How much do the electrons of Ni¹⁹⁺ repel?

Ni¹⁹⁺ (fluorine-like nickel) has 9 electrons and a fixed nucleus, with H = Σᵢ(−½∇ᵢ² − 28/rᵢ) + W (continuum, nonrelativistic, atomic units), where W sums 1/rᵢⱼ over 36 pairs. Bound ⟨W⟩ and ⟨Σ1/rᵢ⟩ in an exact ground state, of energy E.

Bounds are rounded outwards (lower ones down, upper ones up). The gap and percentages come from the printed numbers.

The Hartree–Fock determinant 1s² 2s² 2p⁵ ²P° gives E ≤ −1281.5. So for any number t, a lower bound L on H + tW gives, in the ground state, t⟨W⟩ ≥ L − E ≥ L + 1281.5. Smearing the 9 electrons to Gaussians of width s lowers their repulsion, and their difference from a screening charge (charges q shaped like exp(−r²/a²)) has a positive Coulomb energy. Dropping that square gives Onsager's inequality W ≥ Σᵢu(rᵢ) − D, with u(r) = maxₛ[Σq erf(r/√(a² + s²))/r − 1/(√(2π)s)] and D = ΣΣqq′/√(π(a² + a′²)). That leaves independent electrons, whose lowest levels we add up. At t = 0, (q, a) = (1.53, 0.053), (3.42, 0.14), (4.03, 0.26) gives D ≤ 194.20 (the unrounded sum of self-energies near 17.6, 33.3, 24.9 and cross terms near 39.4, 26.2, 52.7). At a few radii, with one term for each Gaussian and the smeared electron's self-energy last, adding the terms as rounded:

r | best s | u(r) | screened charge 28 − ru
0.05 | 0.045 | 21.1 + 25.3 + 17.0 − 8.9 = 54.5 | 25.3
0.1 | 0.063 | 14.0 + 22.0 + 16.2 − 6.3 = 45.9 | 23.4
0.2 | 0.10 | 7.6 + 15.4 + 13.9 − 4.0 = 32.9 | 21.4
0.5 | 0.25 | 3.04 + 6.75 + 7.66 − 1.60 = 15.85 | 20.1

Lower bounds on the filled levels of −½∇² − 28/r + u are 1s² −338.35, 2s² −65.83, 2p⁵ −62.36, so E ≥ −1120.16 − 194.20 ≥ −1314.4. That gap, 32.9 or 2.6% of the upper bound's size, gets divided by t, so t can't be small, while a large t distorts the atom.

The ground state's kinetic energy is |E| (virial theorem), so rescaling it gives the sharper 2|E| − t⟨W⟩ ≤ 2√(|E||L|). As |E| − √(|E||L|) grows with |E| here, 1281.5 may stand for |E|. The table shows both versions.

t | L | ⟨W⟩, plain | ⟨W⟩, rescaled
−1 | −1470.0 | ≤ 189 | ≤ 183
−0.95 | −1461.9 | ≤ 190 | ≤ 184
−0.7 | −1421.7 | ≤ 201 | ≤ 196
−0.5 | −1390.2 | ≤ 218 | ≤ 213
−0.2 | −1344.3 | ≤ 314 | ≤ 311
0.5 | −1242.7 | ≥ 77 | ≥ 78
1 | −1175.2 | ≥ 106 | ≥ 108
1.5 | −1112.1 | ≥ 112 | ≥ 116
2 | −1053.7 | ≥ 113 | ≥ 119
3 | −955.5 | ≥ 108 | ≥ 116
5 | −842.6 | ≥ 87 | ≥ 96

At t = −1, the repulsion is gone, and L = −28²(2/2 + 7/8). Hence ⟨W⟩ ≤ 2(1281.5 − √(1281.5 × 1470.0))/(−1) ≤ 183.

At t = 2, with u and D multiplied by 3, (q, a) = (1.69, 0.059), (3.29, 0.18), (3.97, 0.37) gives 3D ≤ 448.33 (the unrounded sum of self-energies near 57.9, 72.0, 51.0 and cross terms near 99.4, 60.6, 107) and, per electron, the lower bounds 1s² −259.38, 2s² −17.07, 2p⁵ −10.49, so H + tW ≥ −605.35 − 448.33 ≥ −1053.7. Hence ⟨W⟩ ≥ 2(1281.5 − √(1281.5 × 1053.7))/2 ≥ 119.

So 119 ≤ ⟨W⟩ ≤ 183, around the determinant's 177. The width is 36% of that value and 1.9 times the energy gap, and rescaling removed 16% of the plain interval. The virial theorem also gives 28⟨Σ1/rᵢ⟩ = ⟨W⟩ + 2|E|, so ⟨Σ1/rᵢ⟩ is between (119 + 2563.0)/28 ≥ 95.7 and (183 + 2628.8)/28 ≤ 100.5. The determinant has 2 × 27.55 + 2 × 6.15 + 5 × 6.09 ≈ 97.9, subshell by subshell. The ratio of repulsion to nuclear attraction, ⟨W⟩/(⟨W⟩ + 2|E|), lies between 0.043 and 0.067.